Weighted clusters for the spin-1/2 Heisenberg model in a field on the stacked maple-leaf lattice, J = (1, 1, 1, 1), h = 2.5

Spins 1/2 sit on the infinite stacked maple-leaf lattice (identical layers directly above each other). Its 3D cell has six sites (A1 to A6), and A4(0,−1,0) is A4 shifted by (0,−1,0) cells. Each cell's 21 bonds form four symmetry classes:
class 1, J₁ = 1: A1–A2, A1–A5, A2–A5, A3–A4, A3–A6, A4–A6 (in a layer, making triangles)
class 2, J₂ = 1: A1–A4(0,−1,0), A2–A6, A3–A5(−1,0,0) (in a layer, making dimers)
class 3, J₃ = 1: A1–A3(1,0,0), A1–A6(0,−1,0), A2–A3, A2–A4(0,−1,0), A4–A5(−1,0,0), A5–A6 (in a layer, making hexagons)
class 4, J₄ = 1: A1–A1(0,0,1), A2–A2(0,0,1), A3–A3(0,0,1), A4–A4(0,0,1), A5–A5(0,0,1), A6–A6(0,0,1) (between layers, making chains)
H = Σ J Sᵢ·Sⱼ − h Σ Sᶻᵢ counts each bond once, with h = 2.5 and ħ = 1. Bound the ground-state energy per site, e.

Bounds are rounded outwards (lower ones down, upper ones up). Unless stated otherwise, gaps and percentages come from the printed numbers.

Let c₁, c₂, c₃, c₄ be the means of ⟨S·S⟩ over each class and m that of ⟨Sᶻ⟩ over the sites. Then e = c₁ + 0.5 c₂ + c₃ + c₄ − 2.5 m. Let each bond take the field (5/14)|J| from each end. One bond splits by its total Sᶻ, with levels −0.75, 0.25, −3/28, 17/28. Term by term, e ≥ −(7/2) × 0.75 = −2.6250.

Any state bounds e from above. These repeat a unit along the given cell vectors, perhaps with commuting or disjoint gates on top, so that interval arithmetic can evaluate them on the infinite lattice.
optimized unit | repeated by | e ≤
24 unentangled spins | (1,2,0) (1,0,1) (0,0,2) | −0.8471
24 spins with 84 commuting gates exp(−iθSᶻSᶻ), one a bond, in local axes | (1,2,0) (1,0,1) (0,0,2) | −0.9393
one 16-site and one 8-site cluster | (1,2,0) (1,0,1) (0,0,2) | −0.9046
one 16-site and one 8-site cluster joined by six 4-site gates | (1,2,0) (1,0,1) (0,0,2) | −0.9281

For Anderson's cluster bound, spread one cell's total couplings, 6 for c₁, 3 for c₂, 6 for c₃, 6 for c₄ and −15 for m, over the matching terms in a cluster, to make an operator W. Averaged over its symmetry copies, ⟨W⟩ = 6e in the ground state, so e ≥ λ/6 for its lowest eigenvalue λ. The weights can be tuned, and other terms added with weights that cancel over equivalent places, since neither changes that average. These are five of 38 clusters tried with tuned weights, each the best trade-off of bound and simplicity in its size range, except IV, picked as a weaker contrast:
I, A1 with six of its seven neighbours: A1, A3(1,0,0), A5, A2, A4(0,−1,0), A1(0,0,1), A1(0,0,−1)
II, A1 with its seven neighbours and one further site: A1, A3(1,0,0), A5, A2, A4(0,−1,0), A6(0,−1,0), A4(1,0,0), A1(0,0,1), A1(0,0,−1)
III, a class-1 triangle with nine of its twelve neighbours: A1, A2, A5, A3(1,0,0), A4(0,−1,0), A6, A6(0,−1,0), A4(1,0,0), A1(0,0,1), A1(0,0,−1), A5(0,0,1), A5(0,0,−1)
IV, a class-1 triangle with nine of its twelve neighbours: A1, A2, A5, A6, A3(1,0,0), A4(0,−1,0), A1(0,0,1), A1(0,0,−1), A2(0,0,1), A2(0,0,−1), A5(0,0,1), A5(0,0,−1)
V, a class-1 triangle with eleven of its twelve neighbours: A1, A2, A5, A3(1,0,0), A4(0,−1,0), A6, A6(0,−1,0), A4(1,0,0), A1(0,0,1), A1(0,0,−1), A5(0,0,1), A5(0,0,−1), A2(0,0,1), A2(0,0,−1)

The table has certified lower bounds on e, with the number of free weights in brackets. The gap is from a row's best bound to the best trial state's energy, relative to that energy's magnitude, 0.9393.
cluster | sites | bonds by class | equal weights | tuned weights | added pair terms | added three-site terms | gap | seconds
I | 7 | 3+2+2+2 | −1.6037 | −1.1613 (9) | −1.1555 (21) | −1.1518 (35) | 23% | 0.6
II | 9 | 5+2+4+2 | −1.4916 | −1.0928 (15) | −1.0822 (41) | −1.0748 (87) | 14% | 3
III | 12 | 7+3+5+4 | −1.4238 | −1.0708 (21) | −1.0597 (79) | not run | 13% | 10
IV | 12 | 9+3+3+6 | −1.4165 | −1.1324 (3) | −1.1308 (7) | −1.1271 (21) | 20% | 4
V | 14 | 11+3+5+6 | −1.4202 | −1.0651 (25) | not run | not run | 13% | 17
On III, tuned weights close 73% of the gap from −1.4238 and added pair terms 2.3%. The 9 sites of II beat the 12 of IV by 0.0523.

Number the sites of IV from 1 to 12. Each row's terms share its weight evenly.
for | terms | equal weight | mean in a ground state of that W | tuned weight
c₁ | 1–2, 1–3, 2–3 | 2 | 0.025 | 6.2
c₁ | 7–9, 7–11, 8–10, 8–12, 9–11, 10–12 | 4 | 0.165 | −0.2
c₂ | 1–6, 2–4, 3–5 | 3 | −0.132 | 3
c₃ | 1–5, 2–6, 3–4 | 6 | −0.489 | 6
c₄ | 1–7, 1–8, 2–9, 2–10, 3–11, 3–12 | 6 | −0.355 | 6
m | 1, 2, 3 | −3.75 | −0.206 | −10.3
m | 4, 5, 6 | −3.75 | 0.349 | −3.1
m | 7, 8, 9, 10, 11, 12 | −7.5 | 0.428 | −1.6
Equal weights let m be −0.206 on site 1 but 0.428 on the equivalent site 7. Tuning gives these two terms the weights −3.4 and −0.27, and both means become 0.159 in a mixture of the tuned W's lowest states. For total Sᶻ = 1, 2, 3, 4, 5, W's lowest levels are −6.7943, −6.7943, −6.7966, −6.1481, −4.9509, and no other sector goes below the least of them. With these rounded weights, interval Cholesky factorization proves W ≥ −6.7967, so e ≥ −1.1328. The table's −1.1324 comes from a separate certificate, with the weights tuned to seven decimals.

That optimum still tells apart operators that the lattice makes equivalent. Added terms equalize the sets (a) and (b) in turn, each the best of up to four tried, using two of the four further free weights.
set | added terms | mean beforehand | weight
(a) | SˣSˣ + SʸSʸ on 1–9, 1–10, 2–11, 2–12, 3–7, 3–8 | 0.050 | −0.4
(a) | SˣSˣ + SʸSʸ on 1–11, 1–12, 2–7, 2–8, 3–9, 3–10 | 0.071 | 0.4
(b) | Sᶻ₁Sᶻ₉, Sᶻ₁Sᶻ₁₀, Sᶻ₂Sᶻ₁₁, Sᶻ₂Sᶻ₁₂, Sᶻ₃Sᶻ₇, Sᶻ₃Sᶻ₈ | 0.052 | 0.6
(b) | Sᶻ₁Sᶻ₁₁, Sᶻ₁Sᶻ₁₂, Sᶻ₂Sᶻ₇, Sᶻ₂Sᶻ₈, Sᶻ₃Sᶻ₉, Sᶻ₃Sᶻ₁₀ | 0.039 | −0.6
The eight earlier weights are now 6.2, −0.2, 3, 6, 6, −10.3, −3.1, −1.6. With this rounding, W ≥ −6.7861, so e ≥ −1.1311, a gain of 0.0017. With unrounded weights, the two steps bring 53% and 47% of the gain. The table's −1.1308 comes from a separate certificate, with all seven free weights tuned to seven decimals.

The best lower bound is the table's entry for III with added pair terms, whose certificate isn't printed. So −1.0597 ≤ e ≤ −0.9393, which is 0.0922 to 0.2126 below the unentangled state's −0.8471.
uncertified mean | optimum of cluster III | best trial state | difference × coefficient in e
c₁ | −0.1035 | −0.0870 | 0.0165
c₂ | −0.0082 | 0.0336 | 0.0209
c₃ | −0.2408 | −0.1884 | 0.0524
c₄ | −0.2808 | −0.2260 | 0.0548
m | 0.1722 | 0.1819 | −0.0243
The last column adds up to 0.1203, which differs from cluster III's gap of 0.1204 owing to rounding.

Retuning cluster III, without added terms, at other values of h gives these bounds, beside some of its uncertified means:
h | e ≥ | m
1 | −0.8892 | 0.07
1.5 | −0.9330 | 0.10
2 | −0.9938 | 0.14
3 | −1.1665 | 0.21
3.5 | −1.2810 | 0.25
4.5 | −1.5632 | 0.30
Used as a trial state at another h, the original ground state has energy e + (−m)(h − 2.5), which can't be below that row's bound. Since e ≤ −0.9393, h = 4.5 gives m ≤ (−1.5632 + 0.9393)/(−2) ≤ 0.312 and h = 1 gives m ≥ (−0.8892 + 0.9393)/1.5 ≥ 0.033.